Temple's bound by hand for the lowest Pᵉ level of charges −2, −1, +4 with masses 4, 1, ∞

Particles 1, 2 and 3 have charges −2, −1, +4 and masses 4, 1, ∞, and move in continuous space. With ħ = 1,
H = p₁²/8 + p₂²/2 − 8/r₁ − 4/r₂ + 2/r₁₂,
where r₁ and r₂ are measured from particle 3.
The Pᵉ sector has L = 1 and even parity. It has no s orbitals, so its continuum starts at E∞ = −32, the 2p energy of the pair (1, 3). Enclose its lowest level E₁ with a single exponential, relative to the binding energy B = E∞ − E₁.

Bounds are rounded outwards (lower ones down, upper ones up). Gaps and the final percentages come from the printed numbers.

The next level. Removing the positive term 2/r₁₂ lowers the first levels to −34 (2p2p), −296/9 (2p3p), −32.5 (2p4p) and −32.32 (2p5p). On 2p2p, 2p3p and 2p4p, r₁₂ has the matrix D ≈ [1.2616, −0.43955, −0.18349; −0.43955, 3.1302, −0.93874; −0.18349, −0.93874, 5.7529], and by Cauchy–Schwarz 1/r₁₂ is at least the operator that is D⁻¹ on them and 0 elsewhere (Bazley's projection). Adding 2D⁻¹ to their energies gives [−32.30753, 0.26691, 0.09754; 0.26691, −32.17498, 0.12501; 0.09754, 0.12501, −32.12884], with eigenvalues −32.5163, −32.2257 and −31.8694. 2p5p and the higher states stay put, so, rounding down, E₂ ≥ −32.32. With no level in between, (H − E₁)(H + 32.32) ≥ 0, which is Temple's E₁ ≥ ⟨H⟩ − σ²/(−32.32 − ⟨H⟩) for a state with ⟨H⟩ < −32.32 and variance σ².

An uncorrelated function. Take φ = A exp(−16r₁ − 0.9r₂), with wⱼ = xⱼ + iyⱼ, A = w₁z₂ − z₁w₂ and θᵢ the angle at particle i:
Hφ/φ = −32.405 − 2.2/r₂ + 2/r₁₂.
Here ⟨1/r₂⟩ = 0.45 and ⟨1/r₁₂⟩ ≈ 0.4485985, so ⟨H⟩ ≈ −32.40500 − 0.99000 + 0.89720 = −32.4978. Also ⟨1/r₁₂²⟩ ≈ 0.2675586, ⟨1/r₂²⟩ = 0.27 and ⟨1/(r₂r₁₂)⟩ ≈ 0.2678133. The covariances of 1/r₂ and 1/r₁₂ are
[0.067500, 0.065944; 0.065944, 0.066318].
Weighted by the coefficients in Hφ/φ, the diagonal gives 0.326700 + 0.265272 and the cross terms −0.580307, so σ² ≈ 0.011665. Subtracting 0.011665/0.1778 gives −32.5635 ≤ E₁ ≤ −32.4978.

A correlated function. Take φ = A exp(−16r₁ − r₂ + 0.05r₁₂):
Hφ/φ = −32.5015625 − 2/r₂ + 1.875/r₁₂ + 0.2 cos θ₁ + 0.05 cos θ₂.
Here ⟨1/r₂⟩ ≈ 0.4750866, ⟨1/r₁₂⟩ ≈ 0.4732675, ⟨cos θ₁⟩ ≈ 0.06228344 and ⟨cos θ₂⟩ ≈ 0.9965350, so ⟨H⟩ ≈ −32.5015625 − 0.9501732 + 0.8873766 + 0.0124567 + 0.0498268 = −32.5020756, which rounds up to −32.50207. The covariances of 1/r₂, 1/r₁₂, cos θ₁ and cos θ₂ are
[0.0752860, 0.0732976, 0.00916220, −0.00150781; 0.0732976, 0.0736746, −9.24444e-5, −0.00147911; 0.00916220, −9.24444e-5, 0.199401, −1.84889e-4; −0.00150781, −0.00147911, −1.84889e-4, 8.50909e-5].
Weighted by the coefficients in Hφ/φ, the diagonal gives 0.3011440 + 0.2590123 + 0.0079760 + 0.0000002 and the cross terms −0.5571106, so σ² ≈ 0.011022. Subtracting 0.011022/0.18207 gives −32.5627 ≤ E₁ ≤ −32.50207.

For scale, a separate calculation with 111 Hylleraas terms gives −32.5042723 ≤ E₁ ≤ −32.5042700, whose upper end gives B ≈ 0.504. These are several choices of exp(−αr₁ − βr₂ + γr₁₂), some tuned on a coarse grid:
choice | α, β, γ | E₁ ≤ | σ² | E₁ ≥ | gap/B
hydrogenic | 16, 2, 0 | −32.0292 | 1.24 | none, as ⟨H⟩ > −32.32 | –
tuned for ⟨H⟩ at γ = 0 | 16, 1, 0 | −32.5038 | 0.01144 | −32.5661 | 0.12
tuned for Temple at γ = 0 | 16, 0.9, 0 | −32.4978 | 0.011665 | −32.5635 | 0.13
tuned for ⟨H⟩ | 16, 1, 0 | −32.5038 | 0.01144 | −32.5661 | 0.12
tuned for Temple | 16, 1, 0.05 | −32.50207 | 0.011022 | −32.5627 | 0.12
exact cusps | 16, 2, 0.8 | −32.4110 | 2.011 | −54.6 | 44

One more term, ψ = (1 + t f) A exp(−16r₁ − r₂ + 0.05r₁₂), with t chosen for the lower bound:
f | t | E₁ ≤ | σ² | E₁ ≥ | gap/B
r₁₂ | −0.023 | −32.503328 | 0.008612 | −32.5504 | 0.093
r₁₂² | −0.005 | −32.5033 | 0.00760 | −32.5448 | 0.082
r₁r₂ cos θ₃ | 0.011 | −32.5021 | 0.00745 | −32.5431 | 0.081
(r₁₂ − r₂) | −0.025 | −32.5021 | 0.00889 | −32.5510 | 0.097
The table leaves out f = (r₁ − r₂)², r₁r₂, r₁, r₂ and r₂², each of which removes under 3% of the lower bound's error. For f = r₁r₂ cos θ₃, in Lehmann's form, E₁ ≥ −32.32 + ‖(H + 32.32)ψ‖²/⟨ψ|H + 32.32|ψ⟩ ≈ −32.32 − (0.04417 − 0.6164t + 26.87t²)/(0.1821 + 0.02187t − 1.045t²), which at t = 0.011 is at least −32.5431.

Measured from −32.5042700, that function's upper bound is 0.43% of B higher and its lower bound 7.7% lower, against 300% without repulsion. Bazley's small matrix itself gives E₁ ≥ −32.517, which is 2.5% lower, and so beats every Temple bound from these one- and two-term functions.